Weighted clusters for the spin-1/2 Heisenberg model on a modulated diamond lattice, J = (−1, 0.2)

Spins 1/2 sit on an infinite diamond lattice with a periodic pattern of couplings. Its 3D cell has two sites (A1, A2), and A2(0,1,0) is A2 shifted by (0,1,0) cells. Each cell's four bonds form two symmetry classes:
class 1, J₁ = −1: A1–A2(0,1,0) (making dimers)
class 2, J₂ = 0.2: A1–A2, A1–A2(1,0,0), A1–A2(0,0,−1) (making sheets)
H = Σ J Sᵢ·Sⱼ counts each bond once, with ħ = 1. Bound the ground-state energy per site, e.

Bounds are rounded outwards (lower ones down, upper ones up), and a tiny safety margin can shift even round values. Gaps and percentages come from the printed numbers.

Let c₁, c₂ be the means of ⟨S·S⟩ over each class. Then e = −0.5 c₁ + 0.3 c₂. Adding angular momenta shows −c₁ ≥ −1/4 on a bond and 3c₂ ≥ −5/4 on a three-arm star (A1, A2, A2(1,0,0), A2(0,0,−1)). Multiplying by 0.5 and 0.1 and summing gives e ≥ −0.2500.

Any state bounds e from above. These repeat a unit along the given cell vectors, perhaps with commuting or disjoint gates on top, so that interval arithmetic can evaluate them on the infinite lattice.
optimized unit | repeated by | e ≤
four unentangled spins | (1,0,0) (1,−2,0) (0,0,1) | −0.2 + 10⁻⁶
four spins with 8 commuting gates exp(−iθSᶻSᶻ), one a bond, in local axes | (1,0,0) (1,−2,0) (0,0,1) | −0.2104
one 8-site cluster | (1,0,2) (1,0,0) (1,−2,0) | −0.2048
one 8-site cluster joined by two 4-site gates | (1,0,2) (1,0,0) (1,−2,0) | −0.2101

For Anderson's cluster bound, spread one cell's total couplings, −1 for c₁ and 0.6 for c₂, over the matching terms in a cluster, to make an operator W. Averaged over its symmetry copies, ⟨W⟩ = 2e in the ground state, so e ≥ λ/2 for its lowest eigenvalue λ. The weights can be tuned, and other terms added with weights that cancel over equivalent places, since neither changes that average. These are six of 42 clusters tried with tuned weights, each the best trade-off of bound and simplicity in its size range, except IV, picked as a weaker contrast:
I, a class-2 bond with three of its six neighbours: A1, A2, A1(0,−1,0), A2(1,0,0), A2(0,0,−1)
II, a class-1 bond with its six neighbours: A1, A2(0,1,0), A2, A1(0,1,0), A2(1,0,0), A2(0,0,−1), A1(−1,1,0), A1(0,1,1)
III, A1 with its four neighbours and six further sites: A1, A2(0,1,0), A2, A2(1,0,0), A2(0,0,−1), A1(0,−1,0), A1(1,−1,0), A1(0,−1,−1), A1(0,1,0), A1(−1,1,0), A1(0,1,1)
IV, a class-2 hexagon with six of its twelve neighbours: A1, A2, A1(−1,0,0), A2(−1,0,−1), A1(−1,0,−1), A2(0,0,−1), A1(0,−1,0), A2(0,1,0), A1(0,−1,−1), A2(−1,1,0), A1(−1,−1,−1), A2(−1,1,−1)
V, a class-2 bond with its six neighbours and five further sites: A1, A2, A1(0,−1,0), A1(−1,0,0), A1(0,0,1), A2(0,1,0), A2(1,0,0), A2(0,0,−1), A1(0,1,0), A1(−1,1,0), A1(0,1,1), A2(−1,1,0), A2(0,1,1)
VI, a class-1 bond with its six neighbours and six further sites: A1, A2(0,1,0), A2, A1(0,1,0), A2(1,0,0), A2(0,0,−1), A1(−1,1,0), A1(0,1,1), A1(0,−1,0), A1(1,−1,0), A1(0,−1,−1), A2(0,2,0), A2(−1,2,0), A2(0,2,1)

The table has certified lower bounds on e, with the number of free weights in brackets. The gap is from a row's best bound to the best trial state's energy, relative to that energy's magnitude, 0.2104.
cluster | sites | bonds by class | equal weights | tuned weights | added pair terms | added four-site terms | gap | seconds
I | 5 | 1+3 | −0.2445 | −0.2421 (1) | −0.2421 (2) | −0.2421 (3) | 15% | <0.1
II | 8 | 1+6 | −0.2296 | none free | none free | none free | 9.1% | 0.1
III | 11 | 4+6 | −0.2318 | −0.2281 (2) | −0.2236 (6) | −0.2236 (22) | 6.3% | 0.5
IV | 12 | 6+6 | −0.2401 | none free | −0.2394 (1) | none free | 14% | 0.3
V | 13 | 4+10 | −0.2375 | −0.2284 (7) | −0.2255 (32) | not run | 7.2% | 11
VI | 14 | 7+6 | −0.2321 | −0.2277 (1) | −0.2213 (3) | not run | 5.2% | 1
On VI, tuned weights close 20% of the gap from −0.2321 and added pair terms 29%. The 11 sites of III beat the 12 of IV by 0.0158.

Number the sites of III from 1 to 11. Each row's terms share its weight evenly.
for | terms | equal weight | mean in a ground state of that W | tuned weight
c₁ | 1–2 | −0.25 | 0.205 | −0.68
c₁ | 3–6, 4–7, 5–8 | −0.75 | 0.243 | −0.32
c₂ | 1–3, 1–4, 1–5 | 0.3 | −0.367 | 0.35
c₂ | 2–9, 2–10, 2–11 | 0.3 | −0.399 | 0.25
Equal weights let c₁ be 0.205 on 1–2 but 0.243 on the equivalent 3–6. Tuning gives these two terms the weights −0.68 and −0.11, and both means become 0.236 in a mixture of the tuned W's lowest states. For total Sᶻ = 3/2, 5/2, 7/2, 9/2, 11/2, W's lowest levels are −0.4561, −0.4561, −0.4561, −0.2970, −0.1000, and no other sector goes below the least of them. With these rounded weights, interval Cholesky factorization proves W ≥ −0.4561, so e ≥ −0.2281.

That optimum still tells apart operators that the lattice makes equivalent. Added terms equalize the set below, the best of up to four tried, using two of the four further free weights.
added terms | mean beforehand | weight
S·S on 1–6, 1–7, 1–8 | −0.216 | 0.18
S·S on 1–9, 1–10, 1–11 | −0.283 | −0.01
S·S on 2–3, 2–4, 2–5 | −0.285 | −0.17
The four earlier weights are now −1.1, 0.1, 0.43, 0.17. With this rounding, W ≥ −0.4471, so e ≥ −0.2236, a gain of 0.0045.

The best lower bound is the table's entry for VI with added pair terms, whose certificate isn't printed. So −0.2213 ≤ e ≤ −0.2104, which is 0.0104 to 0.0213 below the unentangled state's −0.2. Quantum Monte Carlo on 1024 sites at temperature 1/40 gives an uncertified −0.2150 ± 0.0001, 58% of the way from the lower bound to the upper.
uncertified mean | optimum of cluster VI | best trial state | difference × coefficient in e
c₁ | 0.2364 | 0.2358 | 0.0003
c₂ | −0.3437 | −0.3086 | 0.0105
The last column adds up to 0.0108, which differs from cluster VI's gap of 0.0109 owing to rounding.

Retuning cluster III, without added terms, at other values of J₂ gives these bounds, beside its uncertified means:
J₂ | e ≥ | c₁ | c₂
−0.4 | −0.2751 | 0.25 | 0.25
−0.2 | −0.2001 | 0.25 | 0.25
0 | −0.1251 | 0.25 | −0.05
0.4 | −0.3405 | 0.22 | −0.38
0.6 | −0.4560 | 0.21 | −0.39
1 | −0.6934 | 0.18 | −0.40
Used as a trial state at another J₂, the original ground state has energy e + (1.5 c₂)(J₂ − 0.2), which can't be below that row's bound. Since e ≤ −0.2104, J₂ = 1 gives c₂ ≥ (−0.6934 + 0.2104)/1.2 ≥ −0.403 and J₂ = 0 gives c₂ ≤ (−0.1251 + 0.2104)/(−0.3) ≤ −0.284.